A sum of squares for three coupled anharmonic coordinates

(a) A particle in three dimensions has H = −∇² + V with V = x⁴ + x²y²/4 + 9x²z² + y⁴/4 + y²z² + z⁴ (ħ²/2m = 1). E₀ is its lowest energy. Enclose E₀ between a sum of squares and a Gaussian.
(b) As in (a), with V = x⁴ + x²y²/4 + 9x²z² + 2y⁴ + y²z² + z⁴.
(c) As in (a), with V = x⁴ + x²y²/4 + 9x²z² + 9y⁴ + y²z² + z⁴.

Bounds are rounded outwards (lower ones down, upper ones up). Gaps and percentages come from the rounded numbers as printed.

(a) For any real vector field W, H = ΣAᵢ†Aᵢ + U with Aᵢ = ∂ᵢ + Wᵢ and U = V + div W − |W|². So E₀ ≥ min U.

W = (x, y, z) has div W = 3 and |W|² = x² + y² + z², so
  U = x⁴ + x²y²/4 + 9x²z² + y⁴/4 + y²z² + z⁴ − x² − y² − z² + 3
    = (x² + y²/8 + 3z²/4 − 1/2)² + (15/64)(y² + 2z²/3 − 28/15)² + (1/3)(z² − 1/4)² + 15x²z²/2 + y²z²/2 + z²/2 + 153/80
and E₀ ≥ 153/80 > 1.912.

W = (4x/3, 2y/3, 4z/3) has div W = 10/3 and |W|² = 16x²/9 + 4y²/9 + 16z²/9, so
  U = x⁴ + x²y²/4 + 9x²z² + y⁴/4 + y²z² + z⁴ − 16x²/9 − 4y²/9 − 16z²/9 + 10/3
    = (x² + y²/8 + 3z²/4 − 8/9)² + (15/64)(y² + 2z²/3 − 64/135)² + (1/3)(z² − 4/9)² + 15x²z²/2 + y²z²/2 + 982/405
and E₀ ≥ 982/405 > 2.424.

Upper bound. Let ψ² be Gaussian with variances (α, β, δ) and mean 0, so that its kinetic energy is 1/(4α) + 1/(4β) + 1/(4δ). Here ⟨V⟩ = 3α² + αβ/4 + 9αδ + 3β²/4 + βδ + 3δ². With α = 1/4, β = 1/2 and δ = 1/4, E₀ ≤ (1 + 1/2 + 1) + (3/16 + 1/32 + 9/16 + 3/16 + 1/8 + 3/16) = 121/32 < 3.782.

So 2.424 ≤ E₀ ≤ 3.782, a gap of 37% of the zero-point energy. Numerically (uncertified) E₀ ≈ 3.7046. On the same scale the lower bounds 1.912 and 2.424 miss it by 48% and 35%, and the upper by 2.1%.

(b) W = (4x/3, 4y/3, 4z/3) has div W = 4 and |W|² = 16x²/9 + 16y²/9 + 16z²/9, so
  U = x⁴ + x²y²/4 + 9x²z² + 2y⁴ + y²z² + z⁴ − 16x²/9 − 16y²/9 − 16z²/9 + 4
    = (x² + y²/8 + 3z²/4 − 8/9)² + (127/64)(y² + 26z²/127 − 448/1143)² + (45/127)(z² − 8/45)² + 15x²z²/2 + 1172/405
and E₀ ≥ 1172/405 > 2.89.

Upper bound. Here ⟨V⟩ = 3α² + αβ/4 + 9αδ + 6β² + βδ + 3δ². With α = 1/4, β = 1/4 and δ = 1/4, E₀ ≤ (1 + 1 + 1) + (3/16 + 1/64 + 9/16 + 3/8 + 1/16 + 3/16) = 281/64 < 4.40.

So 2.89 ≤ E₀ ≤ 4.40, a gap of 35% of the zero-point energy. Numerically (uncertified) E₀ ≈ 4.294. On the same scale the lower bound misses it by 33%, and the upper by 2.5%.

(c) W = (3x/2, 3y/2, 3z/2) has div W = 9/2 and |W|² = 9x²/4 + 9y²/4 + 9z²/4, so
  U = x⁴ + x²y²/4 + 9x²z² + 9y⁴ + y²z² + z⁴ − 9x²/4 − 9y²/4 − 9z²/4 + 9/2
    = (x² + 7z²/8 − 9/8)² + 9(y² + z²/24 − 1/8)² + (7/32)(z² − 3/7)² + x²y²/4 + 29x²z²/4 + y²z²/4 + 171/56
and E₀ ≥ 171/56 > 3.05.

W = (4x/3, 2y, 4z/3) has div W = 14/3 and |W|² = 16x²/9 + 4y² + 16z²/9, so
  U = x⁴ + x²y²/4 + 9x²z² + 9y⁴ + y²z² + z⁴ − 16x²/9 − 4y² − 16z²/9 + 14/3
    = (x² + y²/8 + 3z²/4 − 8/9)² + (575/64)(y² + 26z²/575 − 1088/5175)² + (241/575)(z² − 236/723)² + 15x²z²/2 + 7450/2169
and E₀ ≥ 7450/2169 > 3.43.

Upper bound. Here ⟨V⟩ = 3α² + αβ/4 + 9αδ + 27β² + βδ + 3δ². With α = 1/4, β = 1/6 and δ = 1/4, E₀ ≤ (1 + 3/2 + 1) + (3/16 + 1/96 + 9/16 + 3/4 + 1/24 + 3/16) = 503/96 < 5.24.

So 3.43 ≤ E₀ ≤ 5.24, a gap of 35% of the zero-point energy. Numerically (uncertified) E₀ ≈ 5.128. On the same scale the lower bounds 3.05 and 3.43 miss it by 41% and 33%, and the upper by 2.2%.